Two-sided bounds for a Dirac particle in the exponential well

In the continuum in three dimensions (ħ = c = 1, unit mass), the radial Dirac equations are G′ + κG/r = (1 + E − V)F and F′ − κF/r = (1 − E + V)G, with V = −3e^(−0.4r). Bound the lowest level above −1 for κ = −1 (1s1/2), κ = −2 (2p3/2) and κ = 1 (2p1/2). Errors are relative to the binding energy 1 − E.

Bounds are rounded outwards (lower ones down, upper ones up). Errors come from the printed numbers.

Eliminating F shows that Q = ∫[(G′ + κG/r)²/(1 + E − V) + (1 − E + V)G²] dr vanishes on an eigenfunction. Its denominator is positive for E > −1, as V ≤ 0. Completing the square with any guess y(r) for −F/G gives Q ≥ ∫(1 + y²)(L − E)G² dr, where L = V + (1 − y² + y′ − 2κy/r)/(1 + y²). So E ≥ inf L. Since Q falls as E rises, any G with Q < 0 at a trial energy under 1 puts a level below it (Talman's minimax). Averages are taken in G². From a simple start, and with coefficients from convex optimization, each step adds the term that does best and can be rounded and proved in interval arithmetic, with near ties going to the shorter formula. A few of the others, picked by rank, are compared with it, using unrounded and uncertified optima. The tables give L at a few radii, the lower bound's error, and the time to round and prove it. Errors are measured from the middle of a validated node count's interval.

Take κ = −1 (1s1/2).
1. With y = 0.4, L = V + (0.84 + 0.8/r)/1.16 ≥ −0.61, tightest at r ≈ 0.91.
2. Adding r e^(−0.2r) removes 95% of the error. That gain would be 99% as large with r/(25 + r²) and 49% with r/(0.04 + r²). With y = 0.02 + 0.455r e^(−0.2r), y′ + 2y/r = 0.04/r + 0.091(15 − r)e^(−0.2r) and L ≥ −0.346, tightest at r ≈ 1.5.
3. Adding r/√(4 + r²) removes 61% of the error. That gain would be 76% as large with e^(−0.2r) and 10% with r/(1 + r). With y = 0.016 + 0.8r e^(−0.2r) − 0.618r/√(4 + r²), y′ + 2y/r = 0.032/r + 0.16(15 − r)e^(−0.2r) − 1.236(6 + r²)/(4 + r²)^(3/2) and L ≥ −0.3379, tightest at r ≈ 0.59 and 1.8.
4. Adding e^(−0.5r) removes 51% of the error. That gain would be 86% as large with r/√(1 + r²) and 63% with 1/(0.5 + r). With y = 0.9 + 0.5r e^(−0.2r) − 0.8287r/√(4 + r²) − 0.898e^(−0.5r), y′ + 2y/r = 1.8/r + 0.1(15 − r)e^(−0.2r) − 1.6574(6 + r²)/(4 + r²)^(3/2) + 0.449(r − 4)e^(−0.5r)/r and L ≥ −0.3353, tightest at r ≈ 0.86 and 1.9.
A node count gives −0.332763 < E < −0.332762.
step | L(0.2) | L(0.68) | L(1.2) | L(2) | L(3) | error | time
1 | 1.40 | −0.55 | −0.56 | −0.28 | 0.05 | 21% | 10 ms
2 | −0.315 | −0.337 | −0.343 | −0.334 | −0.262 | 0.99% | 80 ms
3 | −0.2943 | −0.3372 | −0.3354 | −0.3374 | −0.3061 | 0.39% | 0.2 s
4 | −0.3344 | −0.3348 | −0.3346 | −0.3351 | −0.3132 | 0.19% | 0.3 s
G = r e^(−1.1r) has ⟨V⟩ = −3993/2197 ≈ −1.81748 and ⟨1.1²/(0.688 − V)⟩ ≈ 0.50540, whose sum is below −1.312, so E ≤ −0.312 (1.6%). G = r e^(−1.49√(r² + 1)) has ⟨V⟩ ≈ −1.8634242 and ⟨(1.49r/√(1 + r²))²/(0.66738 − V)⟩ ≈ 0.5307975, whose sum is below −1.33262, so E ≤ −0.33262 (0.011%). The Schrödinger equation gives about −0.2863, rest mass included, which these bounds exclude even without the node count.

Take κ = −2 (2p3/2).
1. With y = 0.5, L = V + (0.75 + 2/r)/1.25 ≥ 0.018, tightest at r ≈ 1.6.
2. Adding r/(25 + r²) removes 95% of the error. That gain would be 96% as large with r e^(−0.2r). With y = 0.07 + 6.5r/(25 + r²), y′ + 4y/r = 0.28/r + 6.5(125 + 3r²)/(25 + r²)² and L ≥ 0.1721, tightest at r ≈ 2.3.
3. Adding e^(−0.2r) removes 50% of the error. That gain would be 98% as large with 1/(5 + r). With y = 0.79 + 3.07r/(25 + r²) − 0.712e^(−0.2r), y′ + 4y/r = 3.16/r + 3.07(125 + 3r²)/(25 + r²)² + 0.1424(r − 20)e^(−0.2r)/r and L ≥ 0.1761, tightest at r ≈ 1.2 and 2.8.
A node count gives 0.1801758 < E < 0.1801759.
step | L(0.6) | L(1.2) | L(1.9) | L(2.8) | L(4) | error | time
1 | 0.907 | 0.077 | 0.039 | 0.193 | 0.394 | 20% | 10 ms
2 | 0.2026 | 0.1755 | 0.1744 | 0.1765 | 0.2254 | 0.99% | 80 ms
3 | 0.2330 | 0.1765 | 0.1784 | 0.1762 | 0.1842 | 0.50% | 0.2 s
G = r² e^(−1.3r) has ⟨V⟩ = −371293/253125 ≈ −1.466837 and ⟨1.3²/(1.1891 − V)⟩ ≈ 0.655828, whose sum is below −0.8109, so E ≤ 0.1891 (1.1%). G = r² e^(−1.46√(r² + 1)) has ⟨V⟩ ≈ −1.44876293 and ⟨(1.46r/√(1 + r²))²/(1.180259 − V)⟩ ≈ 0.62902133, whose sum is below −0.819741, so E ≤ 0.180259 (0.010%).

Take κ = 1 (2p1/2).
1. With y = −0.77/r + 0.3, y′ − 2y/r = 2.31/r² − 0.6/r and L ≥ −0.136, tightest at r ≈ 1.6.
2. Adding r/(25 + r²) removes 95% of the error. That gain would be 98% as large with e^(−0.5r). With y = −0.74/r − 0.115 + 6.34r/(25 + r²), y′ − 2y/r = 2.22/r² + 0.23/r − 6.34(25 + 3r²)/(25 + r²)² and L ≥ 0.0368, tightest at r ≈ 0.88 and 2.2.
3. Adding e^(−0.2r) removes 57% of the error. That gain would be 92% as large with 1/(5 + r). With y = −0.742/r + 0.8 + 2r/(25 + r²) − 0.9033e^(−0.2r), y′ − 2y/r = 2.226/r² − 1.6/r − 2(25 + 3r²)/(25 + r²)² + 0.18066(10 + r)e^(−0.2r)/r and L ≥ 0.0421, tightest at r ≈ 1.1 and 2.5.
A node count gives 0.046050 < E < 0.046051.
step | L(0.3) | L(0.89) | L(1.6) | L(2.5) | L(4) | error | time
1 | 0.521 | 0.114 | −0.135 | 0.026 | 0.366 | 19% | 50 ms
2 | 0.0729 | 0.0369 | 0.0412 | 0.0397 | 0.1383 | 0.97% | 0.2 s
3 | 0.0853 | 0.0447 | 0.0439 | 0.0423 | 0.0593 | 0.41% | 0.3 s
G = r² e^(−1.3r) has ⟨V⟩ = −371293/253125 ≈ −1.466837 and ⟨(3/r − 1.3)²/(1.0537 − V)⟩ ≈ 0.520510, whose sum is below −0.9463, so E ≤ 0.0537 (0.80%). G = r² e^(−1.5√(r² + 0.64)) has ⟨V⟩ ≈ −1.5065534 and ⟨(3/r − 1.5r/√(0.64 + r²))²/(1.0462 − V)⟩ ≈ 0.5527525, whose sum is below −0.9538, so E ≤ 0.0462 (0.016%).

Without the node counts, the best bounds above put E(−2) − E(−1) between 0.5087 and 0.5156, and E(1) − E(−2) between −0.1382 and −0.1299, which fixes the sign of this spin–orbit splitting.